# Onsager's bound, improved by the squares of the random-phase approximation: one C–C σ bond and two C–H σ bonds of [1.1.1]propellane with its C5–H10 and C5–H11 bonds stretched to 1.65 Å

[1.1.1]propellane (C₅H₆, SMILES C1C23CC12C3, with its heavy atoms numbered from the left), with its C5–H10 and C5–H11 bonds stretched from 1.08 to 1.65 Å. Bond lengths in Å: C4–C5 1.51. We keep 6 electrons in 6 delocalized RHF/6-31G* orbitals, named by their main parts, and freeze the other 30. Filled in the mean field: 1 = σ(C5–H10) + σ(C5–H11) + σ(C4–C5), 2 = σ(C5–H10) + σ(C5–H11) − σ(C4–C5), 3 = σ(C5–H10) − σ(C5–H11). Empty: 4 = σ*(C5–H10) + σ*(C5–H11), 5 = σ*(C5–H10) − σ*(C5–H11), 6 = σ*(C4–C5). The exchange integrals (pq|pq) listed below are rounded up, to keep the repulsion positive.

H = Σ h_pq E_pq + ½ Σ (pq|rs) (E_pq E_rs − δ_qr E_ps), where E_pq = a†_p↑ a_q↑ + a†_p↓ a_q↓. It is defined by these rounded integrals, in millihartree, with h_pq = h_qp and (pq|rs) = (qp|rs) = (rs|pq). Any others are zero.
h11 = −2778, h22 = −2405, h33 = −2194, h44 = −1967, h55 = −2037, h66 = −1891, h12 = 25, h14 = −217, h16 = 227, h24 = −307, h26 = −126, h35 = −352, h46 = 3
(11|11) = 581, (11|22) = 421, (11|33) = 358, (11|44) = 371, (11|55) = 422, (11|66) = 546, (22|22) = 426, (22|33) = 383, (22|44) = 409, (22|55) = 413, (22|66) = 417, (33|33) = 402, (33|44) = 403, (33|55) = 419, (33|66) = 337, (44|44) = 451, (44|55) = 428, (44|66) = 353, (55|55) = 486, (55|66) = 411, (66|66) = 576
(12|12) = 84, (13|13) = 44, (14|14) = 44, (15|15) = 35, (16|16) = 102, (23|23) = 80, (24|24) = 90, (25|25) = 36, (26|26) = 65, (34|34) = 83, (35|35) = 111, (36|36) = 10, (45|45) = 104, (46|46) = 29, (56|56) = 20
(11|12) = −74, (11|14) = 51, (11|16) = −44, (11|24) = 91, (11|26) = −11, (11|35) = 109, (11|46) = −39, (22|12) = 14, (22|14) = 41, (22|16) = −28, (22|24) = 68, (22|26) = 39, (22|35) = 55, (22|46) = 17, (33|12) = 41, (33|14) = 26, (33|16) = −50, (33|24) = 12, (33|26) = 36, (33|35) = 25, (33|46) = 17, (44|12) = 56, (44|14) = 44, (44|16) = −52, (44|24) = 32, (44|26) = 46, (44|35) = 13, (44|46) = 24, (55|12) = 25, (55|14) = 46, (55|16) = −77, (55|24) = 47, (55|26) = 50, (55|35) = 77, (55|46) = 15, (66|12) = −84, (66|14) = 39, (66|16) = −15, (66|24) = 104, (66|26) = −7, (66|35) = 116, (66|46) = −29
(12|14) = 23, (12|16) = −30, (12|24) = −6, (12|26) = 41, (12|35) = −19, (12|46) = 28, (13|15) = 23, (13|23) = 47, (13|25) = −9, (13|34) = −26, (13|36) = −14, (13|45) = 53, (13|56) = −14, (14|16) = −39, (14|24) = 45, (14|26) = 26, (14|35) = 43, (14|46) = 1, (15|23) = 5, (15|25) = 15, (15|34) = 20, (15|36) = −12, (15|45) = 8, (15|56) = −21, (16|24) = −10, (16|26) = −53, (16|35) = −34, (16|46) = −6, (23|25) = −22, (23|34) = −57, (23|36) = −7, (23|45) = 84, (23|56) = 1, (24|26) = 24, (24|35) = 81, (24|46) = 4, (25|34) = 49, (25|36) = 5, (25|45) = −31, (25|56) = −1, (26|35) = 23, (26|46) = 33, (34|36) = 6, (34|45) = −70, (34|56) = −7, (35|46) = −5, (36|45) = −13, (36|56) = 12, (45|56) = −2

Proved bounds are rounded outwards, the gaps between them come from the printed numbers, and a number after “at most” is rounded up. Means, estimates and other approximate numbers below are rounded one at a time, so a list of them can miss its exact total in the last digit, and one that shows as zero may just be small. The bounds and gains that are used to compare choices come from unrounded coefficients, so a proof with rounded ones can differ from them. Choices that are combined are tuned again together, so their gains do not simply add.

The aim is to bound the lowest energy E of 6 electrons from below, by writing H as nonnegative operators plus a one-electron operator. Write E12 for E_pq with p = 1 and q = 2, n1 = E11, T12 = E12 + E21 and |A|² = A†A.

## The repulsion as a sum of squares

Measure the densities from their mean-field values: δn1 = n1 − 2, δn2 = n2 − 2, δn3 = n3 − 2, δn4 = n4, δn5 = n5 and δn6 = n6. Let X_pq be δn_p for p = q and T_pq for p < q, and W = ½ Σ (pq|rs) X_pq X_rs, summed over p ≤ q and r ≤ s. Then H − W = Σ h_pq E_pq + J − S. Here J is the mean field's Hartree potential less its Hartree energy, and S = ½ Σ (pr|rq) E_pq is the self-interaction:
J = −7466 + 2720 n1 + 2460 n2 + 2286 n3 + 2366 n4 + 2508 n5 + 2600 n6 − 38 T12 + 236 T14 − 244 T16 + 342 T24 + 128 T26 + 378 T35 − 10 T46
S = 445 n1 + 390.5 n2 + 365 n3 + 400.5 n4 + 396 n5 + 401 n6 − 3 T12 + 32.5 T14 − 26 T16 + 34 T24 − T26 + 22.5 T35 − 8 T46

Completing the square in each X in turn (a Cholesky factorization) writes W as a sum of squares of Hermitian operators, whose weights are all positive: δn1 291, δn2 60, δn3 28, δn4 17, δn5 19, δn6 21, T12 9.2, T13 22, T14 2.4, T15 11, T16 19, T23 6.6, T24 2.7, T25 7.9, T26 1.9, T34 2.0, T35 0.87, T36 0.96, T45 4.5, T46 0.49, T56 0.54. Dropping W, as Onsager did, leaves
H ≥ −7466 − 503 n1 − 335.5 n2 − 273 n3 − 1.5 n4 + 75 n5 + 308 n6 − 10 T12 − 13.5 T14 + 9 T16 + T24 + 3 T26 + 3.5 T35 + T46
A one-electron operator is least when the lowest eigenvectors of its matrix are filled with two electrons each. Its eigenvalues, rounded down, are −504.1, −335, −273.1, −1.2, 75 and 308.1, so E ≥ −7466 − 2·504.1 − 2·335 − 2·273.1 = −9690.4. Here and below, weights and slacks are shown rounded, but the weights' signs and the bounds on the eigenvalues were checked in exact arithmetic.

## A trial state

H is small enough to diagonalize numerically, so we use the ground state and its energy to choose a short trial state, allowing up to seven configurations and 26 determinants in all. For an upper bound, mix these configurations, where |2↑↓↑↓0⟩ means a†_1↑ a†_1↓ a†_2↑ a†_3↓ a†_4↑ a†_5↓ acting on the vacuum, and so on:
φ1 = |222000⟩
φ2 = |2↑↓↑↓0⟩ − |2↑↓↓↑0⟩ − |2↓↑↑↓0⟩ + |2↓↑↓↑0⟩
φ3 = |220020⟩
φ4 = |202200⟩
φ5 = |220200⟩
φ6 = |022002⟩
φ7 = |↑2↓↑↓0⟩ − |↑2↓↓↑0⟩ − |↓2↑↑↓0⟩ + |↓2↑↓↑0⟩
The determinant |222000⟩ has the energy −2·2778 − 2·2405 − 2·2194 + 581 + 426 + 402 + 4·421 + 4·358 + 4·383 − 2·84 − 2·44 − 2·80 = −9113. By the Slater–Condon rules, the lower triangle of ⟨φi|H + 9113|φj⟩ is
φ1: 0
φ2: −260, 3804
φ3: 111, 174, 880
φ4: 90, 174, 0, 855
φ5: 83, 238, 104, 80, 639
φ6: 102, 0, 0, 0, 0, 1775
φ7: −126, 148, 126, 0, 172, 0, 4510
Take ψ = 100 φ1 + 8 φ2 − 12 φ3 − 10 φ4 − 12 φ5 − 6 φ6 + 3 φ7. Then ⟨ψ|H + 9113|ψ⟩ = −679562 and ⟨ψ|ψ⟩ = 10716, so E ≤ −9113 − 679562/10716 ≤ −9176.4.

## Where the slack is

Dropping W treats every X as if it could stay at zero. But in |222000⟩ a transition density T_ia, from an orbital i to an emptier orbital a, has ⟨T_ia²⟩ = n_i − n_a, so the loss should be near ½ Σ (n_i − n_a)(ia|ia) = 44 + 35 + 102 + 90 + 36 + 65 + 83 + 111 + 10 = 576. The bounds are in fact about 514.0 apart, of which ⟨W⟩ in ψ is 464.9, and 49.1 is the one-electron operator's mean in ψ above its minimum.

## Squares that nearly vanish on the ground state

The de-excitation E_ia gives zero on the mean-field state, so a square built around it wastes little. With a little T_ia added, w E_ia + c T_ia = (w + c) E_ia + c E_ai has the form of an annihilation operator of the random-phase approximation. For any C = Σ c_pq X_pq and w > 0,
|w E_ia + C|²/w = w E_ai E_ia + ½ (T_ia C + C T_ia) + C²/w + ½ [E_ai − E_ia, C].
The two middle terms come out of W. The commutator is a one-electron operator, by [E_pq, E_rs] = δ_qr E_ps − δ_ps E_rq. The first term has to be paid for by the gap between the two orbitals' levels, which are the coefficients of n_i and n_a in the bound on H above. The operator E_ai E_ia is at most 2, and vanishes if a is empty or i is full, so for any split w = u + v with u, v ≥ 0,
2u (2 − n_i) + 2v n_a − w E_ai E_ia ≥ 0.
Subtracting this from H raises level i by 2u and lowers level a by 2v. For an estimate take C = c T_ia alone. It uses up the term ½ K T_ia² of W, where K = (ia|ia), when c + c²/w = K/2, and its commutator c (n_a − n_i) then gains c for each electron that i has more than a. The levels meet when 2w + 2c reaches their gap Δ, which gives c = KΔ/(2K + 2Δ).

| excitation i → a | K | Δ | c | w | estimated gain |
| --- | --- | --- | --- | --- | --- |
| 1 → 4 | 44 | 501.5 | 20 | 231 | 40 |
| 1 → 5 | 35 | 578 | 16.501 | 272 | 33 |
| 1 → 6 | 102 | 811 | 45.3 | 360 | 91 |
| 2 → 4 | 90 | 334 | 35.4 | 132 | 71 |
| 2 → 5 | 36 | 410.5 | 16.5 | 189 | 33 |
| 2 → 6 | 65 | 643.5 | 29.5 | 292 | 59 |
| 3 → 4 | 83 | 271.5 | 32 | 104 | 64 |
| 3 → 5 | 111 | 348 | 42 | 132 | 84 |
| 3 → 6 | 10 | 581 | 5 | 286 | 10 |

Excitations that share an orbital have to share its distance from the Fermi level, so begin with the best set that share none, leaving out any that gains under a tenth as much as the largest. That is 1 → 6, 2 → 4 and 3 → 5, for an estimated gain of 246. Once T_ia² is used up, W can stay positive only if its other terms with T_ia go too. So each further X_pq enters C with about (ia|pq)/(1 + 2c/w), less whatever any other squares already take of that coupling. Since all the levels have to fit around one Fermi level, we take w and its split into u and v from a numerical optimization of every coefficient, and then tune them to suit this rule for C.

For 1 → 6 take u = 100 and v = 120:
400 − 200 n1 + 240 n6 − 220 E61E16 ≥ 0
|220 E16 + C16|²/220 ≥ 0, with C16 = 42.1 T16 − 26 δn1 − 17 δn2 − 35 δn3 − 37 δn4 − 52 δn5 − 4 δn6 − 23 T12 − 26 T14 − 3.1 T24 − 37 T26 − 15.4 T35 − 5 T46
½ [E61 − E16, C16] = −42.1 n1 + 42.1 n6 + 18.5 T12 + 2.5 T14 − 11 T16 − 11.5 T26 − 13 T46

For 2 → 4 take u = 76 and v = 40:
304 − 152 n2 + 80 n4 − 116 E42E24 ≥ 0
|116 E24 + C24|²/116 ≥ 0, with C24 = 31 T24 + 44 δn1 + 38 δn2 + 4 δn3 + 20 δn4 + 19 δn5 + 51 δn6 + 24 T14 − 1.6 T16 + 13 T26 + 26.7 T35 + 4 T46
½ [E42 − E24, C24] = −31 n2 + 31 n4 − 12 T12 + 9 T24 − 2 T26 + 6.5 T46

For 3 → 5 take u = 40 and v = 60:
160 − 80 n3 + 120 n5 − 100 E53E35 ≥ 0
|100 E35 + C35|²/100 ≥ 0, with C35 = 35.3 T35 + 50 δn1 + 21 δn2 + 11 δn3 − δn4 + 36 δn5 + 54 δn6 − 13 T12 + 17 T14 − 7 T16 + 23 T24 + 7 T26 − 4 T46
½ [E53 − E35, C35] = −35.3 n3 + 35.3 n5 − 12.5 T35

Subtract all these nonnegative operators from H. An exact Cholesky factorization confirms that what remains of W is still a sum of squares. Its terms in the T_ia² are roughly
11 T14² + 18 T15² + 0.33 T16² + 0.38 T24² + 18 T25² + 24 T26² + 42 T34² + 0.52 T35² + 5.0 T36²
Dropping it leaves
H ≥ −8330 − 260.9 n1 − 152.5 n2 − 157.7 n3 − 112.5 n4 − 80.3 n5 + 25.9 n6 − 16.5 T12 − 16 T14 + 20 T16 − 8 T24 + 16.5 T26 + 16 T35 + 7.5 T46
Its eigenvalues, rounded down, are −267.1, −160.9, −151.9, −110, −77.2 and 28.8, so E ≥ −8330 − 2·267.1 − 2·160.9 − 2·151.9 = −9489.8.

The lower bound is at most 313.4 below the upper bound. Evaluating each nonnegative part in ψ shows where that slack lies.

| part | slack |
| --- | --- |
| the bound on E61E16 | 2.2 |
| the square for 1 → 6 | 26.6 |
| the bound on E42E24 | 8.7 |
| the square for 2 → 4 | 18.5 |
| the bound on E53E35 | 8.9 |
| the square for 3 → 5 | 14.1 |
| what remains of W | 206.9 |
| the one-electron part | 27.4 |
| rounding of the total and of the rows above | 0.1 |

## What to add next

- A square for another excitation takes its exchange integral out of W, but competes for the same gaps.
- The bound on E_ai E_ia is loose when both electrons have moved from i to a. Squares of pair operators can put that slack to use. A plain square leaves a loss of K − 2c = K²/(K + Δ), which is roughly twice the pair's true correlation energy, so they should win back about half of that.
- Any sum q of the δn is an integer, so q(q + 1) ≥ 0 and q(q − 1) ≥ 0. Subtracting a multiple of the first spends some of W to lower those orbitals' levels, and of the second to raise them, which can leave more room for u and v.
- A leftover term in T_ia lets the one-electron part mix i and a without paying any repulsion. Centring the squares on another density adds that density's potential, which can cancel the term.

With every coefficient optimized numerically, the inequalities used so far would give about −9485.1. The table has a selection of candidates. Of the other excitations, we try only the five with the largest estimated gains. The last column is how much each candidate would add to that, optimized in the same way (computed, not proved).

| candidate | evidence | gain |
| --- | --- | --- |
| a square for 1 → 4 | what remains of W's T14² term is 21 in ψ, and level 4 is now 148 above level 1 | 16.3 |
| a square for 1 → 5 | what remains of W's T15² term is 34 in ψ, and level 5 is now 181 above level 1 | 35.9 |
| a square for 2 → 5 | what remains of W's T25² term is 35 in ψ, and level 5 is now 72 above level 2 | 16.2 |
| a square for 2 → 6 | what remains of W's T26² term is 47 in ψ, and level 6 is now 178 above level 2 | 46.8 |
| a square for 3 → 4 | what remains of W's T34² term is 61 in ψ, and level 4 is now 45 above level 3 | 58.0 |
| pair squares for 1 → 6 | ½ K²/(K + Δ) ≈ 5.7 | 5.7 |
| pair squares for 2 → 4 | ½ K²/(K + Δ) ≈ 9.6 | 4.7 |
| pair squares for 3 → 5 | ½ K²/(K + Δ) ≈ 13.4 | 6.1 |
| a downward shift of level 2 | now at −153 | 0.1 |
| an upward shift of level 4 | now at −113 | 0.2 |
| new centres | T35 has the coefficient 16, and level 5 is now 77 above level 3 | 17.7 |

Go through the best candidates in order of gain, keeping each that still adds enough to those already kept, up to three now and two more in a second and last round. What counts as enough is set afresh in each round, from its best gain and the distance to the upper bound. Take a square for 3 → 4, a square for 2 → 6 and a square for 1 → 5, for a bound of about −9370.3.

After that the others would add: a square for 1 → 4, 24.3; a square for 2 → 5, 17.6; pair squares for 1 → 6, 5.8; pair squares for 2 → 4, 7.7; pair squares for 3 → 5, 8.9; a downward shift of level 2, 0.1; an upward shift of level 4, 0.4; new centres, 13.1.

Take a square for 1 → 4 as well, for a bound of about −9346.0.

## The improved proof

Start again from Onsager's form of H, with new weights and with operators D in place of the C. The weights are found as before, and the D follow the same rule as the C. With that rule and the rounding, the proof can fall short of the optimized bound.

For 1 → 6 take u = 33 and v = 120:
132 − 66 n1 + 240 n6 − 153 E61E16 ≥ 0
|153 E16 + D16|²/153 ≥ 0, with D16 = 38.4 T16 − 25.5 δn1 − 11.1 δn2 − 27.7 δn3 − 27.7 δn4 − 41.9 δn5 − 5.8 δn6 − 14.9 T12 − 16.8 T14 − 0.7 T24 − 22.7 T26 − 11.6 T35 − 0.6 T46
½ [E61 − E16, D16] = −38.4 n1 + 38.4 n6 + 11.35 T12 + 0.3 T14 − 9.85 T16 − 7.45 T26 − 8.4 T46

For 2 → 4 take u = 56 and v = 11:
224 − 112 n2 + 22 n4 − 67 E42E24 ≥ 0
|67 E24 + D24|²/67 ≥ 0, with D24 = 25.5 T24 + 35.1 δn1 + 28.2 δn2 + 0.2 δn3 + 12.7 δn4 + 11.4 δn5 + 42.4 δn6 − 4.2 T12 + 11.9 T14 − 0.3 T16 + 5.5 T26 + 17.4 T35 + 2.1 T46
½ [E42 − E24, D24] = −25.5 n2 + 25.5 n4 − 5.95 T12 − 2.1 T14 + 7.75 T24 − 1.05 T26 + 2.75 T46

For 3 → 5 take u = 20 and v = 87:
80 − 40 n3 + 174 n5 − 107 E53E35 ≥ 0
|107 E35 + D35|²/107 ≥ 0, with D35 = 36.4 T35 + 50.4 δn1 + 19.8 δn2 + 9.8 δn3 − 3.2 δn4 + 35.2 δn5 + 55 δn6 − 15 T12 + 13.3 T14 − 8.1 T16 + 27.8 T24 + 5.6 T26 − 4.7 T46
½ [E53 − E35, D35] = −36.4 n3 + 36.4 n5 − 12.7 T35

For 3 → 4 take u = 0 and v = 26:
52 n4 − 26 E43E34 ≥ 0
|26 E34 + D34|²/26 ≥ 0, with D34 = 21.9 T34 − 11.4 T13 + 3.7 T15 − 21.9 T23 + 17.5 T25 + 3.1 T36 − 27 T45 − 1.2 T56
½ [E43 − E34, D34] = −21.9 n3 + 21.9 n4 − 5.7 T14 − 10.95 T24 + 13.5 T35 + 1.55 T46

For 2 → 6 take u = 0 and v = 70:
140 n6 − 70 E62E26 ≥ 0
|70 E26 + D26|²/70 ≥ 0, with D26 = 21.3 T26 − 20.2 δn1 + 16.4 δn2 + 15.5 δn3 + 20 δn4 + 18.3 δn5 − 14.2 δn6 + 22.5 T12 + 6.1 T14 − 10.4 T16 + 5.7 T24 + 3.7 T35 + 20.6 T46
½ [E62 − E26, D26] = −21.3 n2 + 21.3 n6 + 5.2 T12 + 11.25 T16 − 10.3 T24 + 15.3 T26 + 2.85 T46

For 1 → 5 take u = 46 and v = 0:
184 − 92 n1 − 46 E51E15 ≥ 0
|46 E15 + D15|²/46 ≥ 0, with D15 = 13.1 T15 + 16.6 T13 + 7.1 T23 + 6.4 T25 + 6.5 T34 − 8.2 T36 + 9.9 T45 − 13.1 T56
½ [E51 − E15, D15] = −13.1 n1 + 13.1 n5 − 3.2 T12 − 4.95 T14 + 6.55 T16 + 8.3 T35

For 1 → 4 take u = 64 and v = 0:
256 − 128 n1 − 64 E41E14 ≥ 0
|64 E14 + D14|²/64 ≥ 0, with D14 = 13.1 T14 + 17 δn1 + 14.7 δn2 + 10.4 δn3 + 21.8 δn4 + 14.8 δn5 + 8.1 δn6 + 14.9 T12 − 7 T16 + 11.3 T24 + 5.6 T26 + 8 T35 − 1.6 T46
½ [E41 − E14, D14] = −13.1 n1 + 13.1 n4 − 5.65 T12 − 2.4 T14 + 0.8 T16 + 7.45 T24 − 3.5 T46

Subtract all these nonnegative operators from H. An exact Cholesky factorization confirms that what remains of W is still a sum of squares. Its terms in the T_ia² are roughly
0.076 T14² + 0.14 T15² + 0.037 T16² + 0.11 T24² + 5.3 T25² + 0.12 T26² + 0.23 T34² + 0.12 T35² + 3.2 T36²
Dropping it leaves
H ≥ −8342 − 152.4 n1 − 176.7 n2 − 174.7 n3 − 136 n4 − 148.5 n5 − 131.7 n6 − 11.75 T12 + 1.35 T14 + 0.25 T16 + 7.05 T24 − 3.8 T26 − 5.6 T35 + 5.75 T46
Its eigenvalues, rounded down, are −182.9, −175.9, −148.2, −147.4, −138.2 and −127.7, so E ≥ −8342 − 2·182.9 − 2·175.9 − 2·148.2 = −9356.

The lower bound is at most 179.6 below the upper bound. Evaluating each nonnegative part in ψ shows where that slack lies.

| part | slack |
| --- | --- |
| the bound on E61E16 | 1.2 |
| the square for 1 → 6 | 21.6 |
| the bound on E42E24 | 4.3 |
| the square for 2 → 4 | 13.8 |
| the bound on E53E35 | 8.3 |
| the square for 3 → 5 | 13.3 |
| the bound on E43E34 | 2.7 |
| the square for 3 → 4 | 32.5 |
| the bound on E62E26 | 0.9 |
| the square for 2 → 6 | 18.0 |
| the bound on E51E15 | 0.8 |
| the square for 1 → 5 | 12.5 |
| the bound on E41E14 | 1.2 |
| the square for 1 → 4 | 10.9 |
| what remains of W | 26.4 |
| the one-electron part | 11.0 |
| rounding of the total and of the rows above | 0.2 |

## Result

So −9356.0 ≤ E ≤ −9176.4 is proved for this Hamiltonian. The window is 179.6 millihartree wide, against the 63.4 by which the upper bound lies below the mean-field determinant. Diagonalizing in floating point gives E ≈ −9201.2, which isn't part of the proof.